A nuclear rotor with two frozen quasiparticles at spin 11: bounds from sums of squares

A rigid core with rotational constants a_k = 4, 4, 1 carries a fixed angular momentum j = (9/2, 0, 9/2). Its energy is Σ a_k (S_k − j_k)², less the constant 101.25. On the 23 states of S = 11, with [S_x, S_y] = iS_z,
H = 4 S_x² + 4 S_y² + S_z² − 36 S_x − 9 S_z.
Bound the lowest eigenvalue E.

Bounds are rounded outwards (lower ones down, upper ones up). Gaps and percentages come from the printed numbers, unless stated otherwise.

A coherent state along the unit vector n has ⟨S_x²⟩ = 115.5 n_x² + 5.5, so ⟨H⟩ = 462 n_x² + 462 n_y² + 115.5 n_z² − 396 n_x − 99 n_z + 49.5. At n = (0.49, 0, √0.7599), E ≤ −32.145. At the unrounded minimum the curvatures of ⟨H⟩/S are 58.15 and 73.33, so harmonic fluctuations would lower its −32.1462 by (√73.33 − √58.15)²/4, to −32.3660 (uncertified). With m the projection on the unrounded best n, the states m = 10 and 9 lie 65.7 and 128 above m = 11, and |⟨11|H|9⟩| ≈ 5.49. Mixing m ≥ 9 gives E ≤ −32.3842, m ≥ 7 gives E ≤ −32.3909 and m ≥ 3 gives E ≤ −32.3912.

Berezin–Lieb. H is an integral over coherent-state projectors, which resolve the identity, of a function found by S_x → 12 n_x and S_x² → 12·12.5 n_x² − 6. So E is at least that function's minimum on the sphere. The function is 600 n_x² + 600 n_y² + 150 n_z² − 432 n_x − 108 n_z − 54. Adding −90 (n² − 1) and completing squares, E ≥ −54 + 90 − 216²/510 − 54²/60 ≥ −104.083.

Real squares. Adding −0.56 times the Casimir S_x² + S_y² + S_z² = 132 gives H − 73.92 = 3.44 S_x² + 3.44 S_y² + 0.44 S_z² − 36 S_x − 9 S_z. Completing each square, E ≥ 73.92 − 18²/3.44 − 4.5²/0.44 ≥ −66.289. Equality would need the sharp values S_x ≈ 5.23, S_y = 0 and S_z ≈ 10.2, against ΔS_x ΔS_y ≥ |⟨S_z⟩|/2 ≈ 5.1.

Complex squares are positive too, and bring in the commutators:
A = 3.3006 S_x + 3.2532 iS_y − 17.9159, A†A = 10.89396036 S_x² + 10.58331024 S_y² − 118.26643908 S_x − 10.73751192 S_z + 320.97947281,
B = 0.3006 S_z − 0.1682 iS_y − 2.8734, B†B = 0.02829124 S_y² + 0.09036036 S_z² − 0.05056092 S_x − 1.72748808 S_z + 8.25642756.
With −0.6994 times the Casimir,
H − 92.3208 = 3.3006 S_x² + 3.3006 S_y² + 0.3006 S_z² − 36 S_x − 9 S_z = A†A/3.3006 + B†B/0.3006 + r S_y² − 17.9159²/3.3006 − 2.8734²/0.3006,
where r = 3.3006 − 3.2532²/3.3006 − 0.1682²/0.3006 ≈ 3.4×10⁻⁶ > 0. So E ≥ 92.3208 − 17.9159²/3.3006 − 2.8734²/0.3006 ≥ −32.3946.

Diagonalization gives E ≤ −32.391215, which is about 0.245 below the best coherent state's −32.1462. Gaps are shares of that 0.245. The ground state's unrounded moments give ⟨A†A/3.3006⟩ ≈ 0.00018, ⟨B†B/0.3006⟩ ≈ 0.0031 and ⟨r S_y²⟩ ≈ 1.6×10⁻⁵. The harmonic estimate is too high by 10%. The best sums of squares of polynomials of degree d in the spin give these bounds, beside the (uncertified) moments of their dual solutions. Each row has its own certificate, which isn't printed, so d = 1 can beat the rounded squares above.
d | operators | E ≥ | gap | ⟨S_x²⟩ | ⟨S_y²⟩ | ⟨S_z²⟩ | ⟨S_x⟩ | ⟨S_z⟩ | time
1 | 4 | −32.394496 | 1.3% | 34.18 | 4.85 | 92.97 | 5.43 | 9.56 | 20 ms
2 | 9 | −32.391216 | 0.00041% | 34.17 | 4.86 | 92.97 | 5.43 | 9.56 | 60 ms
exact | – | −32.391216 | – | 34.17 | 4.86 | 92.97 | 5.43 | 9.56 | –

For other spins, with the linear terms multiplied by S/11, the energy, that scale and each method's gap are below. The row S = 11 uses the figures above, and the others unrounded ones.
S | E ≤ | scale | Berezin–Lieb | real squares | d = 1 | d = 2
5/2 | 5.122 | 0.141 | 13144% | 5252% | 1308% | 0.36%
11/2 | 1.774 | 0.155 | 24034% | 10800% | 1.7% | 0.013%
11 | −32.391 | 0.245 | 29262% | 13836% | 1.3% | 0.00041%
22 | −209.223 | 0.439 | 31982% | 15524% | 0.76% | ≤0.01%
44 | −996.815 | 0.832 | 33366% | 16413% | 0.40% | ≤0.01%